Exactly solvable pieces for the spin-1 Heisenberg model on the frustrated bilayer triangular lattice, J = (1/2, 1, 1/3)

Spins 1 sit on the infinite frustrated bilayer triangular lattice. Its 2D cell has two sites (A1, A2), and A1(1,0) is A1 shifted by (1,0) cells. Each cell's 13 bonds form three symmetry classes:
class 1, J₁ = 1/2: A1–A1(1,0), A1–A1(0,1), A1–A1(1,−1), A2–A2(1,0), A2–A2(0,1), A2–A2(1,−1) (in a layer, making separate nets)
class 2, J₂ = 1: A1–A2 (rungs, making dimers)
class 3, J₃ = 1/3: A1–A2(1,0), A1–A2(−1,0), A1–A2(0,1), A1–A2(0,−1), A1–A2(1,−1), A1–A2(−1,1) (diagonals between the layers, making a connected net)
H = Σ J Sᵢ·Sⱼ counts each bond once, with ħ = 1. Bound the ground-state energy per site, e.

Decimal bounds are rounded outwards (lower ones down, upper ones up). Gaps and percentages come from the printed numbers.

Let cₖ be the mean of ⟨S·S⟩ over class k. The classes have 3, 1/2 and 3 bonds per site, so e = (3/2)c₁ + (1/2)c₂ + c₃. An operator inequality on a small piece, averaged over its symmetry copies, constrains c₁, c₂ and c₃ in any state. Minimizing e under such constraints gives a lower bound. A piece's sites are numbered as listed, and a sum of spins shares its letter with its quantum number.

Single bonds allow −2 ≤ c₁, c₂, c₃ ≤ 1, so e ≥ −6, with the optimum c = (−2, −2, −2).

Stars.
(a) On the three-arm star {A1, A2, A2(1,0), A2(−1,0)}, K = S₂+S₃+S₄ and T = S₁+K give S₁·K = (1/2)T(T+1) − (1/2)K(K+1) − 1, with minimum −4 at (K, T) = (3, 2) (next −3 at (2, 1), then −2 at (1, 0)). Its bonds 1–2 (class 2) and 1–3, 1–4 (class 3) give c₂ + 2c₃ ≥ −4, which the last optimum's −6 violates.
(b) On the seven-arm star {A1, A2, A1(1,0), A1(−1,0), A1(0,1), A1(0,−1), A1(1,−1), A1(−1,1)}, K = S₂+…+S₈ and T = S₁+K give S₁·K = (1/2)T(T+1) − (1/2)K(K+1) − 1, with minimum −8 at (K, T) = (7, 6) (next −7 at (6, 5), then −6 at (5, 4)). Its bonds 1–3, 1–4, 1–5, 1–6, 1–7, 1–8 (class 1) and 1–2 (class 2) give 6c₁ + c₂ ≥ −8, which the last optimum's −14 violates.
(c) The seven-arm star {A1, A2, A2(1,0), A2(−1,0), A2(0,1), A2(0,−1), A2(1,−1), A2(−1,1)} has the levels of (b). Its bonds 1–2 (class 2) and 1–3, 1–4, 1–5, 1–6, 1–7, 1–8 (class 3) give c₂ + 6c₃ ≥ −8, which the last optimum's −14 violates.
By (a), (b) and (c), e = (1/8)(c₂ + 2c₃) + (1/4)(6c₁ + c₂) + (1/8)(c₂ + 6c₃) ≥ −1/2 − 2 − 1 = −7/2, now at c = (−1, −2, −1).

Simplices.
(d) On the triangle {A1, A1(1,0), A1(0,1)}, T = S₁+S₂+S₃ gives S₁·S₂ + S₁·S₃ + S₂·S₃ = (1/2)T(T+1) − 3, with minimum −3 at T = 0 (next −2 at 1, then 0 at 2). Its three bonds of class 1 give 3c₁ ≥ −3, which the last optimum's −3 just meets.
(e) On the 6-site simplex {A1, A2, A1(1,0), A1(0,1), A2(1,0), A2(0,1)}, T = S₁+…+S₆ gives (the sum of all pairs' products among S₁, S₂, S₃, S₄, S₅, S₆) = (1/2)T(T+1) − 6, with minimum −6 at T = 0 (next −5 at 1, then −3 at 2). Its six class-1, three class-2 and six class-3 bonds give 6c₁ + 3c₂ + 6c₃ ≥ −6, which the last optimum's −18 violates.
By (d) and (e), e = (1/6)(3c₁) + (1/6)(6c₁ + 3c₂ + 6c₃) ≥ −1/2 − 1 = −3/2, now at c = (−1, 1, −1/2).

Complete multipartite pieces gain nothing, as c = (−1, 1, −1/2) still satisfies all 29 inequalities kept for these pieces, which aren't listed here.

Pieces with weighted inner bonds.
(f) On the three-triangle windmill {A1, A1(1,0), A1(0,1), A1(−1,0), A1(−1,1), A1(0,−1), A1(1,−1)}, K = S₂+S₃, L = S₄+S₅, M = S₆+S₇, N = K+L+M and T = S₁+N give 2S₁·N + S₆·S₇ + S₄·S₅ + S₂·S₃ = T(T+1) − N(N+1) + (1/2)M(M+1) + (1/2)L(L+1) + (1/2)K(K+1) − 8, with minimum −11 at (K, L, M, N, T) = (1, 1, 1, 3, 2), (1, 1, 2, 4, 3), (1, 2, 2, 5, 4) and (2, 2, 2, 6, 5) (next −10), up to swapping like groups of sites. Its nine bonds of class 1, counted with their weights, give 15c₁ ≥ −11, which the last optimum's −15 violates.
(g) On the 8-site piece {A1, A2, A1(1,0), A1(0,1), A1(−1,0), A1(−1,1), A1(0,−1), A1(1,−1)}, K = S₃+S₄, L = S₅+S₆, M = S₇+S₈, N = S₂+K+L+M and T = S₁+N give 2S₁·N + S₇·S₈ + S₅·S₆ + S₃·S₄ = T(T+1) − N(N+1) + (1/2)M(M+1) + (1/2)L(L+1) + (1/2)K(K+1) − 8, with minimum −13 at (K, L, M, N, T) = (1, 1, 1, 4, 3), (1, 1, 2, 5, 4), (1, 2, 2, 6, 5) and (2, 2, 2, 7, 6) (next −12), up to swapping like groups of sites. Its bonds 1–3, 1–4, 1–5, 1–6, 1–7, 1–8, 3–4, 5–6, 7–8 (class 1) and 1–2 (class 2), counted with their weights, give 15c₁ + 2c₂ ≥ −13, which the last optimum's −13 just meets.
(h) On the 8-site piece {A1(0,1), A2(0,1), A1(1,−1), A2(1,−1), A1, A2, A1(1,0), A2(1,0)}, K = S₁+S₂, L = S₃+S₄, M = K+L, N = S₅+S₆+S₇+S₈ and T = M+N give 6M·N + 10(S₅·S₆ + S₅·S₇ + S₅·S₈ + S₆·S₇ + S₆·S₈ + S₇·S₈) + 5S₃·S₄ + 5S₁·S₂ = 3T(T+1) + 2N(N+1) − 3M(M+1) + (5/2)L(L+1) + (5/2)K(K+1) − 60, with minimum −60 at (K, L, M, N, T) = (0, 0, 0, 0, 0), (2, 2, 4, 2, 2) and (2, 2, 4, 3, 1) (next −58 at (1, 1, 2, 1, 1) and (1, 2, 3, 2, 1)), up to swapping like groups of sites. Its ten class-1, four class-2 and ten class-3 bonds, counted with their weights, give 68c₁ + 30c₂ + 68c₃ ≥ −60, which the last optimum's −72 violates.
By (f), (g) and (h), e = (1/255)(15c₁) + (1/34)(15c₁ + 2c₂) + (1/68)(68c₁ + 30c₂ + 68c₃) ≥ −11/255 − 13/34 − 15/17 = −667/510, now at c = (−11/15, −1, 149/510).

Trial states give upper bounds.
Point the spins in a plane, with A1 at 0°, A2 at 120°, and turn them by 120° and 240° per cell along the two axes. Then c₁ = cos 120°, c₂ = cos 120° and c₃ = (1/2)cos 0° + (1/2)cos 120°, so e ≤ −3/4 = −0.75.
Or isolate the bond {A1, A2}, repeated in every cell. Rotation-averaged ground states make all other bonds vanish. So e ≤ (−2)/2 = −1.

Each row keeps the pieces above it, except in the last column. Gaps run from the exact fractions above to the −1 of the product of pieces, relative to its magnitude.
pieces added | inequalities kept for these pieces (the strongest for each left side) | e ≥ | gap | e ≥ from these and single bonds
single bonds | 6 | −6.0000 | 500% | −6.0000
stars | 13 | −3.5000 | 250% | −3.5000
simplices | 6 | −1.5000 | 50% | −1.5000
complete multipartite pieces | 29 | −1.5000 | 50% | −2.5834
pieces with weighted inner bonds | 1872 | −1.3079 | 31% | −1.3079
The last column also rests on:
  4c₁ ≥ −6, from equal weights on the square {A1, A1(1,0), A1(0,1), A1(1,−1)} (opposite corners first)
  4c₁ + 3c₂ + 6c₃ ≥ −8, from equal weights on the complete multipartite graph of 1 + 1 + 2 + 2 sites {A1(0,1), A2(0,1), A1, A1(1,0), A2, A2(1,0)}
  for complete multipartite pieces, e = (5/24)(4c₁) + (1/6)(4c₁ + 3c₂ + 6c₃) ≥ −5/4 − 4/3 = −31/12
Of the inequalities kept in all rows together, 1910 aren't printed above, as no bound in the table needs them.

So −1.3079 ≤ e ≤ −1.0000. The product of pieces, with c = (0, −2, 0), leaves slack 11 in (f), 9 in (g) and 0 in (h). Multiplied by 1/255, 1/34 and 1/68, that is 14%, 86% and 0% of the gap of 157/510. With e ≤ −1, single bonds and the lettered inequalities force −0.734 ≤ c₁ ≤ 0.000; −0.971 ≤ c₃ ≤ 0.900.

Varying J₃ alone also uses:
  3c₁ + 12c₃ ≥ −11, from weights 2 (1–2, 1–3, 1–4, 1–5, 1–6, 1–7) and 1 (2–3, 4–5, 6–7) on the three-triangle windmill {A1, A2(1,0), A2(0,1), A2(−1,0), A2(−1,1), A2(0,−1), A2(1,−1)}
  3c₁ + 2c₂ + 12c₃ ≥ −13, from weights 2 (1–2, 1–3, 1–4, 1–5, 1–6, 1–7, 1–8) and 1 (3–4, 5–6, 7–8) on the 8-site piece {A1, A2(0,1), A2, A2(−1,1), A2(1,0), A2(1,−1), A2(−1,0), A2(0,−1)}
The bound is then a broken line:
J₃ | optimal c | e ≥
0 to 51/157 | (−3/5, −2, 3/5) | −19/10 + (9/5)J₃
51/157 to 17/45 | (−11/15, −1, 149/510) | −8/5 + (149/170)J₃
17/45 to 1/2 | (−11/15, 1, −301/510) | −3/5 − (301/170)J₃
1/2 to 13/15 | (−83/153, 1, −239/306) | −16/51 − (239/102)J₃
13/15 to 2 | (97/153, −1, −329/306) | 23/51 − (329/102)J₃